Where the heavier nuclei go in HeH₄⁵⁺ as a piece of the face-centred cubic lattice

Sites 1–5 are fixed at (0,0,1), (1,1,1), (2,1,0), (3,1,1) and (4,2,1), in units of 0.9/√2. Arrangement I has He on 1; II has He on 2; III has He on 3. The other sites hold protons. An electron in ℝ³ has H = −½Δ − Σ Zᵢ/rᵢ in atomic units, Zᵢ being the 5 charges and rᵢ its distances to them. How do I, II and III rank by the ground energy E, and by E + U with the nuclear repulsion U?

Bounds are rounded outwards (lower ones down, upper ones up). Differences and the percentage come from the printed bounds.

First, each one's point group, its repulsion, and the upper bound from an atomic orbital exp(−Zᵢrᵢ) on the best site:
I (C₁): U = 5/0.9 + 1/√1.62 + 3/√2.43 + 3/√4.05 + 2/√8.1 is in [10.4591, 10.4592]. Site 1 feels the potential 1/0.9 + 1/1.56 + 1/2.01 + 1/2.85 ≈ 2.60, and gives E ≤ −4.50.
II (C₁): U = 6/0.9 + 2/√1.62 + 2/√2.43 + 3/√4.05 + 1/√8.1 is in [11.3630, 11.3631]. Site 2 feels the potential 2/0.9 + 1/1.27 + 1/2.01 ≈ 3.51, and gives E ≤ −5.31.
III (C₂): U = 6/0.9 + 1/√1.62 + 4/√2.43 + 2/√4.05 + 1/√8.1 is in [11.3635, 11.3636]. Site 3 feels the potential 2/0.9 + 2/1.56 ≈ 3.50, and gives E ≤ −5.32.

By Lieb's monotonicity theorem, E can't fall if none of the 10 distances shrinks. No matching of equal nuclei does that for any two of I, II and III.

Write E = −k²/2. Relative to −½Δ + k²/2, each k/rᵢ has the eigenvalue 1/n on the nth shell of Sturmians (hydrogen orbitals with exponent k) about its site. Raising these to 1/(N+1) past shell N can only strengthen the attraction, and dropping them only weaken it, so finite matrices enclose E (Birman–Schwinger). The table has these enclosures, and how many of the 3 pairs they order.
N | I | II | III | by E | by E+U | time
2 | [−5.93, −3.76] | [−6.22, −4.27] | [−6.23, −4.31] | 0 | 0 | 90 ms
4 | [−5.12, −4.72] | [−5.65, −5.30] | [−5.69, −5.39] | 2 | 0 | 0.1 s
6 | [−5.03, −4.90] | [−5.580, −5.485] | [−5.628, −5.549] | 2 | 2 | 0.3 s
9 | [−4.995, −4.959] | [−5.559, −5.529] | [−5.610, −5.584] | 3 | 3 | 2.9 s

With the best bounds above, the differences in E are II − III in [0.025, 0.081] and I − II in [0.534, 0.600]. So III < II < I. The widest enclosure is 6.1% of the least difference between III and I, 0.589. The differences in E + U are III − I in [0.253, 0.316] and II − III in [0.024, 0.081]. So I < III < II.